Raising a lower bound a few operators at a time: 6 electrons in 5 orbitals of malonaldehyde enol with its C4–O5 bond stretched to 2.60 Å, in a state of higher spin

Malonaldehyde enol (C₃H₄O₂, SMILES O=C/C=C\O, with its heavy atoms numbered from the left), with its C4–O5 bond stretched from 1.33 to 2.60 Å. It lies in the xy plane. Bond lengths in Å: C3–C4 1.34. We keep 6 electrons in 5 atom-centred combinations of RHF/6-31G orbitals, and freeze the other 32. They are 1 = p(O1), 2 = sp(C4→O5), 3 = p(O5→C4), 4 = pz(C3), 5 = pz(C4).

Let a_p and b_p remove an up and a down electron from orbital p, and E_pq = a_p†a_q + b_p†b_q. Then H = Σ h_pq E_pq + ½ Σ (pq|rs) (E_pq E_rs − δ_qr E_ps) is defined by these rounded integrals, with h_pq = h_qp and (pq|rs) = (qp|rs) = (rs|pq). Any others are set to zero. That can drop small repulsion integrals, apart from their mean field, which we add to h. With that and the rounding, this H is only a model of the active space. Energies are in millihartree.
h11 = −1914, h22 = −1732, h33 = −1468, h44 = −1641, h55 = −1671, h12 = −10, h13 = 2, h23 = −62, h45 = −132
(11|11) = 757, (11|22) = 148, (11|33) = 111, (11|44) = 227, (11|55) = 152, (22|22) = 627, (22|33) = 264, (22|44) = 309, (22|55) = 539, (33|33) = 720, (33|44) = 160, (33|55) = 218, (44|44) = 609, (44|55) = 326, (55|55) = 601
(23|23) = 6, (24|24) = 2, (25|25) = 37, (45|45) = 5
(11|13) = 2, (11|45) = −2, (22|23) = −13, (22|45) = −15, (33|13) = 2, (33|23) = −13, (33|45) = −3, (44|23) = −9, (44|45) = −14, (55|23) = −16, (55|45) = −14
(24|25) = −3

Here we take a higher spin than the mean field has, and keep the same orbitals and geometry.

E₀ is the lowest energy of this finite-basis H for N↑ = 4 up and N↓ = 2 down electrons. Write u_p = a_p†a_p and d_p = b_p†b_p for the occupations. ⟨H⟩ is linear in the moments, the expectation values of normal-ordered products, which make up the reduced density matrices (RDMs). As H is real, we can take the state to be real, so that a product and its adjoint have the same moment. Minimizing ⟨H⟩ over all values of the moments that meet a chosen set of necessary conditions is a semidefinite program, and gives a lower bound (the variational 2-RDM method, or bootstrap).

The N-representability conditions that we impose are:
- Sum rules: ⟨(N↑ − 4)X⟩ = ⟨(N↓ − 2)X⟩ = 0, where X is 1, a_p†a_q or b_p†b_q.
- Box bounds: a product of occupations has a moment between 0 and 1, and any other moment is within ±0.5.
- ⟨A†A⟩ ≥ 0 for each single operator A that is a product of one or two creators or annihilators.
- The square O†O has ⟨O†O⟩ ≥ 0 for every real combination O of the operators in a chosen basis, so that their moment matrix ⟨A†B⟩ is positive semidefinite. It has a block for each way of changing N↑ and N↓: a†a (with b†b and 1), a†b, b†a, aa, ba, bb, a†a†, a†b†, b†b†, a, b, a† and b†. Complete blocks give the P (pair), Q (hole pair) and G (particle–hole) conditions.

This H is small enough to diagonalize, so we do that first. To make a trial state, we take the main kets of the exact lowest state, and optimize and round their amplitudes. This trial state, which we don't normalize, gives an upper bound. In its kets, pq creates the singlet pair a_p†b_q† + a_q†b_p†, pp creates a_p†b_p†, and a lone p creates a_p†.
ψ = 200|11 45 2 3⟩ + 149|11 44 2 3⟩ + 105|11 55 2 3⟩ − 24|11 25 3 4⟩ − 8|11 33 4 5⟩ − 5|11 23 4 5⟩ − 4|11 22 4 5⟩ − 3|22 44 1 3⟩ − 3|22 45 1 3⟩ − |33 45 1 2⟩
Its energy is U ≈ −6740.464, and its correlation energy, counted from the determinant of its most occupied natural orbitals, is 29. The orbitals hold 2.00, 1.00, 1.00, 1.11 and 0.89 electrons. By the gap we mean U minus the lower bound, and by a gain or loss a rise or fall of the lower bound. We also solve with complete blocks beforehand, and use that bound and E₀ to judge our progress and decide when to stop.

We start with these operators in the basis:
Complete blocks: a†b, ba
The bound is then −6791.8.

At each step we look for single operators or small groups that would rule out the current minimizer, and shortlist them, mainly by cheap estimates that use ψ. We try each candidate by solving again, and keep the one that raises the bound most per operator. Those that we show or work through are picked afterwards: the winner, and a sample that favours large gains and violations. Choices are made before rounding, and ties or very near ties are broken arbitrarily. Gains, losses and computed bounds follow from the rounded gaps, so a very small gain or loss shows as zero. Moments, matrix entries, weights and other diagnostics are each rounded from unrounded values, so they can disagree in the last digits, or show as zero when small. Numbers are computed in floating point unless they are called proved. Proved bounds are rounded outwards, and the windows between them come from the printed numbers, as do percentages. By the minimizer we mean the optimal moments, taken near their analytic centre if they aren't unique.

The dual solution is a certificate: it writes ⟨H⟩ as the bound plus nonnegative terms, such as weighted squares. A term's slack is its value in ψ, so the slacks add up to the gap and show where the bound, or ψ, falls short. In a tight certificate, an operator's square can therefore have a large weight only if the operator nearly annihilates ψ. A certificate's split into squares isn't unique, so squares that we quote in different places can come from different splits. In tables, O combines the new operators, and perhaps some already in the basis, so that its square has a negative average at the minimizer.

Step 1. The gap is 51.3. We try 12 candidates, and show 9.
Slack in each block or other part of the certificate, leaving out any that rounds to zero: box bounds 44, a†b 6, ba 1.
The off-diagonal moments that lower the minimizer's energy most, relative to ψ, are ⟨d5b2†b3⟩ = 0.5 (0.00 in ψ; coefficient −32 in ⟨H⟩, counting every term with this moment), ⟨u5a2†a3⟩ = 0.5 (0.00 in ψ; coefficient −32 in ⟨H⟩), ⟨d2b4†b5⟩ = 0.5 (0.00 in ψ; coefficient −24 in ⟨H⟩) and ⟨d3b4†b5⟩ = 0.43 (0.00 in ψ; coefficient −6 in ⟨H⟩).
add | O | ⟨O†O⟩ | in ψ | gain
a1†a2, a1†a3 | a1†a2 − a1†a3 | −1.0 | 0 | 9.1
b1†b2, b1†b3 | b1†b2 − b1†b3 | −1.0 | <0.01 | 9.1
b1†b4, b1†b5 | b1†b4 − b1†b5 | −1.8 | <0.01 | 1.9
b4†b2, b5†b2 | b4†b2 + b5†b2 | −1.0 | 0.02 | 9.5
b2b1, b3b1 | b2b1 + b3b1 | −1.0 | 0.01 | 8.9
b4b2, b5b2 | b4b2 − b5b2 | −1.0 | <0.01 | 9.9
a1†a2†, a1†a3† | a1†a2† + a1†a3† | −1.0 | 0 | 9.1
b1†b2†, b1†b3† | b1†b2† + b1†b3† | −1.0 | <0.01 | 9.1
b1†b4†, b1†b5† | b1†b4† + b1†b5† | −1.8 | <0.01 | 1.9
We keep b4b2 and b5b2.

Step 2. The gap is 41.4. We try 13 candidates, and show 8.
The minimizer has ⟨d1b2†b3⟩ = −0.5 (0.00 in ψ; coefficient 0 in ⟨H⟩), ⟨d1⟩ = 1.00, ⟨d2⟩ = 0.02, ⟨d3⟩ = 0.00, ⟨d1d2⟩ = 0.02, ⟨d1d3⟩ = 0.00 and ⟨b2†b3⟩ = 0.01. For O = b1†b2† + b1†b3†,
⟨O†O⟩ = [1 − ⟨d1⟩ − ⟨d2⟩ + ⟨d1d2⟩] + [1 − ⟨d1⟩ − ⟨d3⟩ + ⟨d1d3⟩] + 2[⟨d1b2†b3⟩ − ⟨b2†b3⟩] = 0.00 + 0.00 − 1.02 = −1.02, against less than 0.01 in ψ.
Adding b1†b2† and b1†b3† would constrain ⟨d1b2†b3⟩, whose box-bound term has slack 9.0. They gain 9.1.
Other candidates:
add | O | ⟨O†O⟩ | in ψ | gain
a2†a1, a3†a1 | a2†a1 − a3†a1 | −1.0 | 0.01 | 8.9
a2†a5, a3†a5 | a2†a5 + a3†a5 | −1.0 | 0.01 | 7.1
b1†b2, b1†b3 | b1†b2 − b1†b3 | −1.0 | <0.01 | 9.1
b5†b2, b5†b3 | b5†b2 + b5†b3 | −1.0 | 0.01 | 6.8
b5b3 | b5b2 − b5b3 | −1.0 | <0.01 | 7.1
a1†a2†, a1†a3† | a1†a2† + a1†a3† | −1.0 | 0 | 9.1
a2†a5†, a3†a5† | a2†a5† − a3†a5† | −1.0 | 0 | 7.1
We keep b5b3, which takes a pair from p(O5→C4) and pz(C4). The new certificate has b5b3 in the square of b5b3 − 0.48 b5b2, with weight 33, and its cross terms with b5b3 supply all of the coefficient −32 of ⟨d5b2†b3⟩ in ⟨H⟩.

Step 3. The gap is 34.3. We try 14 candidates, and show 8.
(a) The minimizer has ⟨d4b2†b3⟩ = 0.5 (0.00 in ψ; coefficient −18 in ⟨H⟩), ⟨d3⟩ = 0.00, ⟨d4⟩ = 0.57 and ⟨d2d3⟩ = 0. For O = b2†b3 − 0.6 d4,
⟨O†O⟩ = [⟨d3⟩ − ⟨d2d3⟩] + 0.36⟨d4⟩ − 1.2⟨d4b2†b3⟩ = 0.00 + 0.21 − 0.60 = −0.39, against 0.21 in ψ.
Adding b2†b3 and d4 would constrain ⟨d4b2†b3⟩, whose box-bound term has slack 9.0. They gain 8.0.
(b) The minimizer has ⟨u4d4⟩ = 0.180 (0.211 in ψ), ⟨d4a4†a5⟩ = 0.265 (0.283 in ψ; coefficient −28 in ⟨H⟩), ⟨u4⟩ = 0.523, ⟨u5⟩ = 0.492, ⟨d4⟩ = 0.571, ⟨u5d4⟩ = 0.391 and ⟨a4†a5⟩ = 0.463. For O = a4†b4† + 0.6 a5†b4†,
⟨O†O⟩ = [1 − ⟨u4⟩ − ⟨d4⟩ + ⟨u4d4⟩] + 0.36[1 − ⟨u5⟩ − ⟨d4⟩ + ⟨u5d4⟩] + 1.2[⟨d4a4†a5⟩ − ⟨a4†a5⟩] = 0.086 + 0.118 − 0.238 = −0.034, against less than 0.0001 in ψ.
Adding a4†b4† and a5†b4† gains 6.7.
(c) The minimizer has ⟨d2d4⟩ = 0 and ⟨d3d4⟩ = 0.00. For O = b4b2 − b4b3,
⟨O†O⟩ = ⟨d2d4⟩ + ⟨d3d4⟩ − 2⟨d4b2†b3⟩ = 0.00 + 0.00 − 1.00 = −1.00, against less than 0.01 in ψ.
Adding b4b3 would constrain ⟨d4b2†b3⟩ and ⟨d3b4†b5⟩, whose box-bound terms have slack 9.0 + 1.0 = 10.0. It gains 10.0.
Gains from other candidates: a1†a2 and a1†a3 → 9.0; a2†a1 and a3†a1 → 8.9; a2†a5 and a3†a5 → 7.0; a1†a2† and a1†a3† → 9.0; b1†b4† and b1†b5† → 1.0.
We keep b4b3, which takes a pair from p(O5→C4) and pz(C3).

Step 4. The gap is 24.31. We try 13 candidates, and show 8.
Terms with most slack, taking at most one from each block: 18(0.5 + ⟨u1a2†a3⟩) has 9; 14(0.5 − ⟨u5a2†a3⟩) has 7; the square of a4†b1 + 0.97 a5†b1 + 0.09 a4†b2 − 0.03 a4†b3 + … with weight 71 has 5.
Off the diagonal, the energy is lowered most by ⟨u5a2†a3⟩ = 0.5 (0.00 in ψ; coefficient −32 in ⟨H⟩), ⟨a2†b5†b2a5⟩ = −0.065 (−0.049 in ψ; coefficient 74 in ⟨H⟩), ⟨a4†a5⟩ = 0.463 (0.459 in ψ; coefficient −264 in ⟨H⟩) and ⟨u2a4†a5⟩ = 0.5 (0.46 in ψ; coefficient −24 in ⟨H⟩).
The minimizer has ⟨u1a2†a3⟩ = −0.5 (0.00 in ψ; coefficient 0 in ⟨H⟩), ⟨u1⟩ = 1, ⟨u1u2⟩ = 0.99 and ⟨u1u3⟩ = 1.00. For O = a2†a1 − a3†a1,
⟨O†O⟩ = [⟨u1⟩ − ⟨u1u2⟩] + [⟨u1⟩ − ⟨u1u3⟩] + 2⟨u1a2†a3⟩ = 0.01 + 0.00 − 1.00 = −0.99, against 0.01 in ψ.
Adding a2†a1 and a3†a1 would constrain ⟨u1a2†a3⟩, whose box-bound term has slack 9.0. They gain 8.90.
Other candidates:
add | O | ⟨O†O⟩ | in ψ | gain
u1, a2†a3, u5 | a2†a3 − 0.7 u5 + 0.5 u1 | −1.0 | 0.15 | 14.22
u1, a3†a2, u5 | a3†a2 − 0.7 u5 + 0.5 u1 | −1.1 | 0.15 | 15.19
a1†a2, a1†a3 | a1†a2 − a1†a3 | −1.0 | 0 | 9.06
a2†a5, a3†a5 | a2†a5 + a3†a5 | −1.0 | 0.01 | 7.04
a3†a2, u5 | a3†a2 − 0.6 u5 | −0.42 | 0.18 | 6.44
a1†a2†, a1†a3† | a1†a2† + a1†a3† | −1.0 | 0 | 9.06
a4†b4†, a5†b4† | a4†b4† + 0.6 a5†b4† | −0.033 | <0.0001 | 6.75
We keep u1, a3†a2 and u5.

Step 5. The gap is 9.12. We try 32 candidates, and show 11.
Terms with most slack: the square of a4†b1 + 0.97 a5†b1 + 0.09 a4†b2 − 0.03 a4†b3 + … with weight 72 has 5.1.
Off the diagonal, the energy is lowered most by ⟨u4a2†a3⟩ = 0.11 (0.00 in ψ; coefficient −18 in ⟨H⟩), ⟨a2†b5†b2a5⟩ = −0.073 (−0.049 in ψ; coefficient 74 in ⟨H⟩), ⟨u2a4†a5⟩ = 0.5 (0.46 in ψ; coefficient −24 in ⟨H⟩) and ⟨b1†b2⟩ = 0.06 (0.01 in ψ; coefficient −20 in ⟨H⟩).
The minimizer has ⟨u1a2†a3⟩ = −0.07 (0.00 in ψ; coefficient 0 in ⟨H⟩) and ⟨a2†b3†b2a3⟩ = 0.010 (0.001 in ψ; coefficient 12 in ⟨H⟩). For A = a3†a2, B = b3†b2 and C = u1,
⟨A†A⟩ = ⟨u2⟩ − ⟨u2u3⟩ = 0.0066
⟨A†B⟩ = ⟨a2†b3†b2a3⟩ = 0.0104, ⟨B†B⟩ = ⟨d2⟩ − ⟨d2d3⟩ = 0.019
⟨A†C⟩ = ⟨u1a2†a3⟩ = −0.069, ⟨B†C⟩ = ⟨u1b2†b3⟩ = 0.008, ⟨C†C⟩ = ⟨u1⟩ = 1
So O = A − 0.5B + 0.1C has ⟨O†O⟩ = −0.0037, against 0.011 in ψ.
Adding b3†b2 gains 0.26.
Other candidates:
add | O | ⟨O†O⟩ | in ψ | gain
1 | a3†a2 + 0.8 u1 − 0.7 | −0.10 | 0.011 | 0.51
u2 | a3†a2 + 0.7 u1 − 0.7 u2 | −0.082 | 0.0067 | 0.45
a2†a3 | a3†a2 + 0.5 a2†a3 + 0.17 u1 − 0.1 u5 | −0.0036 | 0.020 | 0.14
u4 | a3†a2 − 0.4 u4 + 0.3 u1 | −0.071 | 0.049 | 0.53
d1 | a3†a2 + 0.7 u1 − 0.7 d1 | −0.10 | 0.001 | 0.52
b1†b3 | a3†a2 − 0.9 b1†b3 + 0.07 u1 | −0.0027 | 0.0060 | 0.11
b1†a4, b1†a5 | b1†a4 + b1†a5 | −0.053 | 0.0004 | 2.65
a2†a4†, a2†a5† | a2†a4† − a2†a5† | −0.082 | 0 | 0.80
a4†b4†, a5†b4† | a4†b4† + 0.6 a5†b4† | −0.032 | <0.0001 | 6.73
a4†b5†, a5†b5† | a5†b5† + 0.7 a4†b5† | −0.040 | 0.0008 | 6.26
We keep a4†b4† and a5†b4†. To see why a4†b4† and a5†b4† go together, note that a4†b4†|11 55 2 3⟩ = −a5†b4†|11 45 2 3⟩. These kets have amplitudes 105 and 200 in ψ, so they cancel in a4†b4† + 0.53 a5†b4†. Its square averages to 0.0013 in ψ, against 0.10 for a4†b4† alone. The new certificate has a5†b4† in the square of a4†b4† + 0.58 a5†b4†, with weight 245.

Step 6. The gap is 2.393. We try 31 candidates, and show 10.
Slack by part: box bounds 0.90, single operators 0.05, a†a 0.61, a†b 0.64, ba 0.11, bb 0.05, a†b† 0.03.
Terms with most slack: 20(0.5 − ⟨u2a4†a5⟩) has 0.8; the square of a3†a2 + 0.12 u1 − 0.09 u5 with weight 75 has 0.6; the square of a5†b4 − 0.89 a2†b1 − 0.72 a3†b1 − 0.41 a5†b5 + … with weight 21 has 0.32.
Off the diagonal, the energy is lowered most by ⟨u4a2†a3⟩ = 0.11 (0.00 in ψ; coefficient −18 in ⟨H⟩), ⟨a2†b5†b2a5⟩ = −0.070 (−0.049 in ψ; coefficient 74 in ⟨H⟩) and ⟨u2a4†a5⟩ = 0.5 (0.46 in ψ; coefficient −24 in ⟨H⟩).
The minimizer has ⟨u1a2†a3⟩ = −0.07 (0.00 in ψ; coefficient 0 in ⟨H⟩) and ⟨a2†b3†b2a3⟩ = 0.011 (0.001 in ψ; coefficient 12 in ⟨H⟩). For A = a3†a2, B = b3†b2 and C = u1,
⟨A†A⟩ = ⟨u2⟩ − ⟨u2u3⟩ = 0.0076
⟨A†B⟩ = ⟨a2†b3†b2a3⟩ = 0.0111, ⟨B†B⟩ = ⟨d2⟩ − ⟨d2d3⟩ = 0.019
⟨A†C⟩ = ⟨u1a2†a3⟩ = −0.073, ⟨B†C⟩ = ⟨u1b2†b3⟩ = 0.008, ⟨C†C⟩ = ⟨u1⟩ = 1
So O = A − 0.5B + 0.1C has ⟨O†O⟩ = −0.0042, against 0.011 in ψ.
Adding b3†b2 gains 0.275.
Other candidates:
add | O | ⟨O†O⟩ | in ψ | gain
u2 | a3†a2 + 0.7 u1 − 0.7 u2 | −0.087 | 0.0067 | 0.462
u3 | a3†a2 + 0.7 u1 − 0.7 u3 | −0.10 | 0.001 | 0.529
u4 | a3†a2 − 0.5 u4 + 0.3 u1 | −0.087 | 0.064 | 0.552
a4†a5 | a3†a2 + 0.2 u1 − 0.2 u5 − 0.17 a4†a5 | −0.0064 | 0.0034 | 0.000
d1 | a3†a2 + 0.8 u1 − 0.7 d1 | −0.11 | 0.011 | 0.536
b1†b2 | b1†b2 − 0.8 a3†a2 − 0.1 u1 | −0.025 | 0.0077 | 0.327
b5†b4 | a3†a2 + 0.16 u1 − 0.1 u5 − 0.1 b5†b4 | −0.0031 | 0.011 | 0.163
a2†a4†, a2†a5† | a2†a4† − a2†a5† | −0.10 | 0 | 0.974
a2†b4†, a4†b1† | a4†b1† − 0.9 a2†b4† | −0.13 | 0.008 | 0.207
We keep u4, which counts the up electrons in pz(C3).

Step 7. The gap is 1.841. We try 30 candidates, and show 10.
The minimizer has ⟨a2†b1†b2a3⟩ = 0.007 (0.000 in ψ; coefficient 0 in ⟨H⟩) and ⟨d1d2⟩ = 0.016 (0.008 in ψ). For A = b1†b2, B = a3†a2 and C = u4,
⟨A†A⟩ = ⟨d2⟩ − ⟨d1d2⟩ = 0
⟨A†B⟩ = ⟨a2†b1†b2a3⟩ = 0.007, ⟨B†B⟩ = ⟨u2⟩ − ⟨u2u3⟩ = 0.004
⟨A†C⟩ = ⟨u4b1†b2⟩ = 0.041, ⟨B†C⟩ = ⟨u4a2†a3⟩ = −0.02, ⟨C†C⟩ = ⟨u4⟩ = 0.52
So O = A − 0.7B − 0.1C has ⟨O†O⟩ = −0.014, against 0.0039 in ψ.
Adding b1†b2 gains 0.287.
Other candidates:
add | O | ⟨O†O⟩ | in ψ | gain
u2 | a3†a2 − 0.5 u1 + 0.41 u2 + 0.12 u4 | −0.0031 | 0.0049 | 0.084
a2†a4, b1†b4 | b1†b4 − 0.9 a2†a4 | −0.11 | 0.009 | 0.170
a2†a5, b1†b5 | b1†b5 + 0.9 a2†a5 | −0.10 | 0.008 | 0.183
a4†a5 | u4 − 0.7 u1 + 0.6 u5 − 0.4 a4†a5 | −0.021 | 0.025 | 0.085
b1†b3 | a3†a2 − 0.8 b1†b3 + 0.1 u4 − 0.07 u1 | −0.0024 | 0.0032 | 0.063
b3†b2 | a3†a2 − 0.4 b3†b2 − 0.06 u5 + 0.05 u4 | −0.0028 | 0.0036 | 0.133
a1†a4†, a1†a5† | a1†a4† + a1†a5† | −0.19 | 0 | 0.189
a2†a4†, a2†a5† | a2†a4† − a2†a5† | −0.095 | 0 | 0.916
a2†b4†, a4†b1† | a4†b1† − 0.9 a2†b4† | −0.11 | 0.008 | 0.183
We keep a2†a4† and a2†a5†. The new certificate has a2†a4† in the square of a2†a4† − 0.05 a2†a5†, with weight 191, and its cross terms with a2†a4† supply −20 of the coefficient −24 of ⟨u2a4†a5⟩ in ⟨H⟩.

Step 8. The gap is 0.925. We try 31 candidates, and show 8.
Terms with most slack: the square of a2†b1 + 0.93 a3†b1 − 0.66 a4†b5 − 0.53 a5†b4 + … with weight 19 has 0.22; the square of a3†a2 − 0.15 u5 + 0.09 u1 − 0.04 u4 with weight 66 has 0.20.
(a) The minimizer has ⟨a2†b4†b1a4⟩ = 0.064 (0.00 in ψ; coefficient 0 in ⟨H⟩), ⟨u2⟩ = 0.99, ⟨u4⟩ = 0.52, ⟨d1⟩ = 1.00, ⟨d4⟩ = 0.58, ⟨u2d4⟩ = 0.58 and ⟨u4d1⟩ = 0.52. For O = a4†b1† − 0.9 a2†b4†,
⟨O†O⟩ = [1 − ⟨u4⟩ − ⟨d1⟩ + ⟨u4d1⟩] + 0.81[1 − ⟨u2⟩ − ⟨d4⟩ + ⟨u2d4⟩] − 1.8⟨a2†b4†b1a4⟩ = 0.000 + 0.008 − 0.115 = −0.107, against 0.008 in ψ.
Adding a2†b4† and a4†b1† gains 0.161, though neither helps alone.
(b) The minimizer has ⟨u4a2†a3⟩ = −0.022 (0.001 in ψ; coefficient −18 in ⟨H⟩). For A = a2†a4† and B = a3†a4†,
⟨A†A⟩ = 1 − ⟨u2⟩ − ⟨u4⟩ + ⟨u2u4⟩ = 0
⟨A†B⟩ = −⟨a2†a3⟩ + ⟨u4a2†a3⟩ = −0.027, ⟨B†B⟩ = 1 − ⟨u3⟩ − ⟨u4⟩ + ⟨u3u4⟩ = 0
So O = A + B has ⟨O†O⟩ = −0.054, against 0 in ψ.
Adding a3†a4† gains 0.256.
(c) The minimizer has ⟨u5a2†a3⟩ = 0.030 (0.001 in ψ; coefficient −32 in ⟨H⟩). For A = a2†a5† and B = a3†a5†,
⟨A†A⟩ = 1 − ⟨u2⟩ − ⟨u5⟩ + ⟨u2u5⟩ = 0
⟨A†B⟩ = −⟨a2†a3⟩ + ⟨u5a2†a3⟩ = 0.025, ⟨B†B⟩ = 1 − ⟨u3⟩ − ⟨u5⟩ + ⟨u3u5⟩ = 0
So O = A − B has ⟨O†O⟩ = −0.050, against 0 in ψ.
Adding a3†a5† gains 0.263.
Gains from other candidates: the constant → 0.056; u2 → 0.079; a2†a4 and b1†b4 → 0.150; b1†b2 → 0.265; a2†b5† and a5†b1† → 0.161.
We keep b1†b2, which moves an electron from sp(C4→O5) to p(O1). Since b1†b2 puts an electron into the nearly full p(O1), it nearly annihilates ψ, and its square averages to only 0.0003 there. The new certificate has b1†b2 in the square of b1†b2 − 0.04 u4 + …, with weight 107.

Step 9. The gap is 0.660. We try 32 candidates, and show 9.
Terms with most slack: the square of a3†a2 − 0.15 u5 + 0.09 u1 − 0.09 b1†b2 + … with weight 66 has 0.20; the square of a3†b1 − 0.62 a4†b5 + 0.55 a2†b1 + 0.37 a2†b3 + … with weight 52 has 0.12.
(a) The minimizer has ⟨d2⟩ = 0.0116 (0.0084 in ψ) and ⟨a2†a3⟩ = 0.0044 (0.0015 in ψ; coefficient −124 in ⟨H⟩). For A = a2†b2† and B = a3†b2†,
⟨A†A⟩ = 1 − ⟨u2⟩ − ⟨d2⟩ + ⟨u2d2⟩ = 0
⟨A†B⟩ = −⟨a2†a3⟩ + ⟨d2a2†a3⟩ = −0.0024, ⟨B†B⟩ = 1 − ⟨u3⟩ − ⟨d2⟩ + ⟨u3d2⟩ = 0.0025
So O = A + 0.6B has ⟨O†O⟩ = −0.0020, against 0.00024 in ψ.
Adding a2†b2† and a3†b2† gains 0.153, though neither helps alone.
(b) The minimizer has ⟨u3a4†a5⟩ = 0.5 (0.46 in ψ; coefficient −6 in ⟨H⟩), ⟨u3⟩ = 0.997, ⟨u4⟩ = 0.518, ⟨u5⟩ = 0.496, ⟨u3u4⟩ = 0.515, ⟨u3u5⟩ = 0.493 and ⟨a4†a5⟩ = 0.457. For O = a3†a4† − a3†a5†,
⟨O†O⟩ = [1 − ⟨u3⟩ − ⟨u4⟩ + ⟨u3u4⟩] + [1 − ⟨u3⟩ − ⟨u5⟩ + ⟨u3u5⟩] − 2[⟨u3a4†a5⟩ − ⟨a4†a5⟩] = 0.000 + 0.000 − 0.086 = −0.086, against 0 in ψ.
Adding a3†a4† and a3†a5† gains 0.352, and separately they gain 0.254 and 0.260.
(c) The minimizer has ⟨u5a2†a3⟩ = 0.029 (0.001 in ψ; coefficient −32 in ⟨H⟩), ⟨u2⟩ = 0.989, ⟨u2u5⟩ = 0.485 and ⟨a2†a3⟩ = 0.004. For O = a2†a5† − a3†a5†,
⟨O†O⟩ = [1 − ⟨u2⟩ − ⟨u5⟩ + ⟨u2u5⟩] + [1 − ⟨u3⟩ − ⟨u5⟩ + ⟨u3u5⟩] − 2[⟨u5a2†a3⟩ − ⟨a2†a3⟩] = 0.000 + 0.000 − 0.050 = −0.050, against 0 in ψ.
Adding a3†a5† gains 0.260.
Gains from other candidates: the constant → 0.056; a3†a4 and a3†a5 → 0.081; b3†b2 → 0.105; d3 → 0.037; a1†a4† and a1†a5† → 0.086; a3†a4† → 0.254.
We keep a3†a5†, which puts a pair into p(O5→C4) and pz(C4).

Step 10. The gap is 0.400. We try 30 candidates, and show 8.
Slack by part: box bounds 0.082, single operators 0.082, a†a 0.025, a†b 0.175, bb 0.027, a†b† 0.009.
Terms with most slack: 2.0(0.5 − ⟨u3a4†a5⟩) has 0.08; the square of a4†b2 − 0.9 a4†b3 + 0.75 a5†b3 − 0.65 a5†b2 + … with weight 131 has 0.07; the square of a2†b2† with weight 56 has 0.034.
(a) The minimizer has ⟨u3a4†a5⟩ = 0.5 (0.46 in ψ; coefficient −6 in ⟨H⟩), ⟨u3⟩ = 0.999, ⟨u4⟩ = 0.516, ⟨u5⟩ = 0.495, ⟨u3u4⟩ = 0.515, ⟨u3u5⟩ = 0.494 and ⟨a4†a5⟩ = 0.458. For O = a3†a4† − a3†a5†,
⟨O†O⟩ = [1 − ⟨u3⟩ − ⟨u4⟩ + ⟨u3u4⟩] + [1 − ⟨u3⟩ − ⟨u5⟩ + ⟨u3u5⟩] − 2[⟨u3a4†a5⟩ − ⟨a4†a5⟩] = 0.000 + 0.000 − 0.084 = −0.084, against 0 in ψ.
Adding a3†a4† gains 0.092.
(b) The minimizer has ⟨u3a4†a5⟩ = 0.5 (0.46 in ψ; coefficient −6 in ⟨H⟩). For A = a4†a5, B = u5, C = u3 and D = b4†b5,
⟨A†A⟩ = ⟨u5⟩ − ⟨u4u5⟩ = 0.484
⟨A†B⟩ = 0, ⟨B†B⟩ = ⟨u5⟩ = 0.495
⟨A†C⟩ = ⟨u3a4†a5⟩ = 0.5, ⟨B†C⟩ = ⟨u3u5⟩ = 0.494, ⟨C†C⟩ = ⟨u3⟩ = 0.999
⟨A†D⟩ = ⟨a4†b5†b4a5⟩ = 0.334, ⟨B†D⟩ = ⟨u5b4†b5⟩ = 0.199, ⟨C†D⟩ = ⟨u3b4†b5⟩ = 0.448, ⟨D†D⟩ = ⟨d5⟩ − ⟨d4d5⟩ = 0.40
So O = A + 0.9B − 0.7C − 0.4D has ⟨O†O⟩ = −0.044, against 0.014 in ψ.
Adding u3, a4†a5 and b4†b5 gains 0.088, and separately they gain 0.005, 0.038 and 0.000.
(c) The minimizer has ⟨u1a4†a5⟩ = 0.42 (0.46 in ψ; coefficient −4 in ⟨H⟩). For A = a1†a4 and B = a1†a5,
⟨A†A⟩ = ⟨u4⟩ − ⟨u1u4⟩ = 0
⟨A†B⟩ = ⟨a4†a5⟩ − ⟨u1a4†a5⟩ = 0.042, ⟨B†B⟩ = ⟨u5⟩ − ⟨u1u5⟩ = 0
So O = A − B has ⟨O†O⟩ = −0.084, against 0 in ψ.
Adding a1†a4 and a1†a5 gains 0.084, though neither helps alone.
Gains from other candidates: u3 and a4†a5 → 0.085; u3, a4†a5 and a5†a4 → 0.085; a4†a5 → 0.038; b3†b2 → 0.012; a2†b2† and a2†b3† → 0.078.
We keep a3†a4†, which puts a pair into p(O5→C4) and pz(C3). The new certificate has a3†a4† in the square of a3†a4† − 0.03 a2†a4† − 0.004 a3†a5†, with weight 281, and its cross terms with a3†a4† supply −2.0 of the coefficient −6 of ⟨u3a4†a5⟩ in ⟨H⟩.

With 15 operators added, the bound is −6740.772 and the gap is 0.308. We stop here, because little is left to gain in this way.

Gains from completing one block: a†a → 0.258; b†a → 0.031; aa → 0.000; bb → 0.032; a†a† → 0.000; a†b† → 0.217; b†b† → 0.011.
Completing every block, which gives all of P, Q and G, would leave a gap of 0.050. Adding the T1 and T2 conditions as well, ⟨O†O + OO†⟩ ≥ 0 for every cubic O, would leave 0.050.

To see which of the first 9 choices still matter, we take each out of the final basis in turn:
operators | gain when added | loss if removed now
b4b2, b5b2 | 9.9 | 26.05
b5b3 | 7.1 | 17.00
b4b3 | 10.0 | 9.99
u1, a3†a2, u5 | 15.19 | 0.093
a4†b4†, a5†b4† | 6.73 | 6.93
u4 | 0.552 | 0.017
a2†a4†, a2†a5† | 0.916 | 1.154
b1†b2 | 0.265 | 0.259
a3†a5† | 0.260 | 0.098

The sum-of-squares certificate for the conditions that we chose, rounded to rational numbers and verified in exact arithmetic, proves E₀ ≥ −6740.772. These are some of its main squares:
weight | operator | slack
607 | a3†b2 − 0.16 a3†b3 + 0.09 a2†b2 + … | 0.002
416 | a5†b4 − 0.4 a5†b5 + 0.4 a4†b4 + … | 0.004
346 | a2†b3 − 0.29 a2†b2 + 0.16 a3†b3 + … | 0.005
336 | a4†b2 − 0.31 a4†b3 + 0.04 a5†b2 + … | 0.027
256 | a4†b4† + 0.6 a5†b4† | 0.009
111 | b1†b2 − 0.05 u4 − 0.04 u5 + … | 0.020
The operator a5†b4 + a4†b4 puts an electron into the bonding combination of pz(C4) and pz(C3), φ5 + φ4 (where φ_p is orbital p), which already holds 0.96 up electrons. So its square averages to only 0.025 in ψ, against 0.21 for a5†b4 alone.

With the trial state, we have proved −6740.772 ≤ E₀ ≤ −6740.464, a window of 0.308, or 1.1% of ψ's correlation energy. Our earlier diagonalization gave E₀ ≈ −6740.514, so the lower bound is off by 0.258 and the upper by 0.050.